Concavity in a coupling for atoms coupled to cavities on a star with three arms

The bonds ⟨ij⟩ are 1–2, 1–3, 1–4. N bosonic excitations hop by −Σ t(bᵢ†bⱼ + bⱼ†bᵢ). On sites 2, 3 and 4 a two-level atom holds at most one, at energy δ, and elsewhere a cavity holds any number, at energy 0. Bound the lowest eigenvalue E(δ) over the whole range given, and at its midpoint the ground-state mean O of dH/dδ, which is the number of excited atoms.
  (a) N = 3; t = 1; −3 ≤ δ ≤ −1
  (b) N = 3; t = 2; −1 ≤ δ ≤ 3
  (c) N = 3; t = 2; −2 ≤ δ ≤ 4
  (d) N = 3; t = 1; −2 ≤ δ ≤ 0

Bounds are rounded outwards (lower ones down, upper ones up). Percentages come from the rounded numbers as printed.

(a) Use the symmetric wavefunction ψ of the N positions, labelled by the sites' occupations. A hop from a site with n bosons then carries a factor n. No off-diagonal element is positive, so by Perron–Frobenius some ground state is nonnegative and has every symmetry. Up to the site permutations (2 3 4) and (2 3), the amplitudes (with their weights) are ψ₁ on 3000 (1), ψ₂ on 2100 (9), ψ₃ on 1110 (18), ψ₄ on 0111 (6). The weight w counts the configurations that share an amplitude, times N!/Π nᵢ!. H is symmetric for the squared norm Σ wψ², and ⟨H⟩ = Σ wψ(Hψ)/Σ wψ². On the amplitudes, H acts as
  (Hψ)₁ = −9ψ₂
  (Hψ)₂ = −ψ₁ + δψ₂ − 4ψ₃
  (Hψ)₃ = −2ψ₂ + 2δψ₃ − ψ₄
  (Hψ)₄ = −3ψ₃ + 3δψ₄

For any positive ψ, the lowest level is a weighted average of the entry-by-entry ratios Hψ/ψ, as the overlap of ψ with that nonnegative ground state shows. So the least ratio is a lower bound (Barta). Barta's bound at the two ends:
  at δ = −3, ψ = (8, 8, 12, 33) gives Hψ = (−72, −80, −121, −333) and E ≥ −111/11 ≥ −10.10
  at δ = −1, ψ = (56, 35, 27, 30) gives Hψ = (−315, −199, −154, −171) and E ≥ −154/27 ≥ −5.71
A minimum of linear functions is concave, so in between E lies above the chord through these bounds: E ≥ −3.515 + 2.195δ.

The trial state (7, 6, 7, 13) gives
  E ≤ [−378 − 1890 − 3150 − 1638 + (324 + 1764 + 3042)δ]/(49 + 324 + 882 + 1014) = (−7056 + 5130δ)/2269,
so −7.905 ≤ E(−2) ≤ −7.63. The midpoint's ground state is a trial state at both ends, so E(midpoint ± s) ≤ E(midpoint) ± sO. Thus (−5.71 + 7.63) ≤ O ≤ (−7.63 + 10.1), or 1.920 ≤ O ≤ 2.470. Numerically (uncertified) E(−2) ≈ −7.633 and O ≈ 2.230, so the range is 25% of |O|.

(b) Now
  (Hψ)₁ = −18ψ₂
  (Hψ)₂ = −2ψ₁ + δψ₂ − 8ψ₃
  (Hψ)₃ = −4ψ₂ + 2δψ₃ − 2ψ₄
  (Hψ)₄ = −6ψ₃ + 3δψ₄

Barta's bound at the two ends:
  at δ = −1, ψ = (53, 29, 19, 17) gives Hψ = (−522, −287, −188, −165) and E ≥ −287/29 ≥ −9.90
  at δ = 3, ψ = (24, 8, 3, 2) gives Hψ = (−144, −48, −18, 0) and E ≥ −6
The chord gives E ≥ −8.925 + 0.975δ.

The trial state (14, 6, 3, 2) gives
  E ≤ [−1512 − 2808 − 1512 − 216 + (324 + 324 + 72)δ]/(196 + 324 + 162 + 24) = (−6048 + 720δ)/706,
so −7.950 ≤ E(1) ≤ −7.54. The ends then give (−6 + 7.54)/2 ≤ O ≤ (−7.54 + 9.9)/2, or 0.770 ≤ O ≤ 1.180. Numerically E(1) ≈ −7.560 and O ≈ 0.962, so the range is 43% of |O|.

(c) Now
  (Hψ)₁ = −18ψ₂
  (Hψ)₂ = −2ψ₁ + δψ₂ − 8ψ₃
  (Hψ)₃ = −4ψ₂ + 2δψ₃ − 2ψ₄
  (Hψ)₄ = −6ψ₃ + 3δψ₄

Barta's bound at the two ends:
  at δ = −2, ψ = (56, 35, 27, 30) gives Hψ = (−630, −398, −308, −342) and E ≥ −308/27 ≥ −11.41
  at δ = 4, ψ = (20, 6, 2, 1) gives Hψ = (−108, −32, −10, 0) and E ≥ −27/5 = −5.4
The chord gives E ≥ −9.408 + 1.001δ, with its left end kept and its slope rounded down.

The trial state (14, 6, 3, 2) gives
  E ≤ [−1512 − 2808 − 1512 − 216 + (324 + 324 + 72)δ]/(196 + 324 + 162 + 24) = (−6048 + 720δ)/706,
so −8.407 ≤ E(1) ≤ −7.54. The ends then give (−5.4 + 7.54)/3 ≤ O ≤ (−7.54 + 11.41)/3, or 0.713 ≤ O ≤ 1.290. Numerically E(1) ≈ −7.560 and O ≈ 0.962, so the range is 60% of |O|.

(d) Now
  (Hψ)₁ = −9ψ₂
  (Hψ)₂ = −ψ₁ + δψ₂ − 4ψ₃
  (Hψ)₃ = −2ψ₂ + 2δψ₃ − ψ₄
  (Hψ)₄ = −3ψ₃ + 3δψ₄

Barta's bound at the two ends:
  at δ = −2, ψ = (32, 27, 30, 55) gives Hψ = (−243, −206, −229, −420) and E ≥ −84/11 ≥ −7.64
  at δ = 0, ψ = (52, 25, 14, 10) gives Hψ = (−225, −108, −60, −42) and E ≥ −225/52 ≥ −4.33
The chord gives E ≥ −4.33 + 1.655δ.

The trial state (14, 9, 7, 8) gives
  E ≤ [−1134 − 3402 − 3276 − 1008 + (729 + 1764 + 1152)δ]/(196 + 729 + 882 + 384) = (−8820 + 3645δ)/2191,
so −5.985 ≤ E(−1) ≤ −5.68. The ends then give (−4.33 + 5.68) ≤ O ≤ (−5.68 + 7.64), or 1.350 ≤ O ≤ 1.960. Numerically E(−1) ≈ −5.690 and O ≈ 1.647, so the range is 37% of |O|.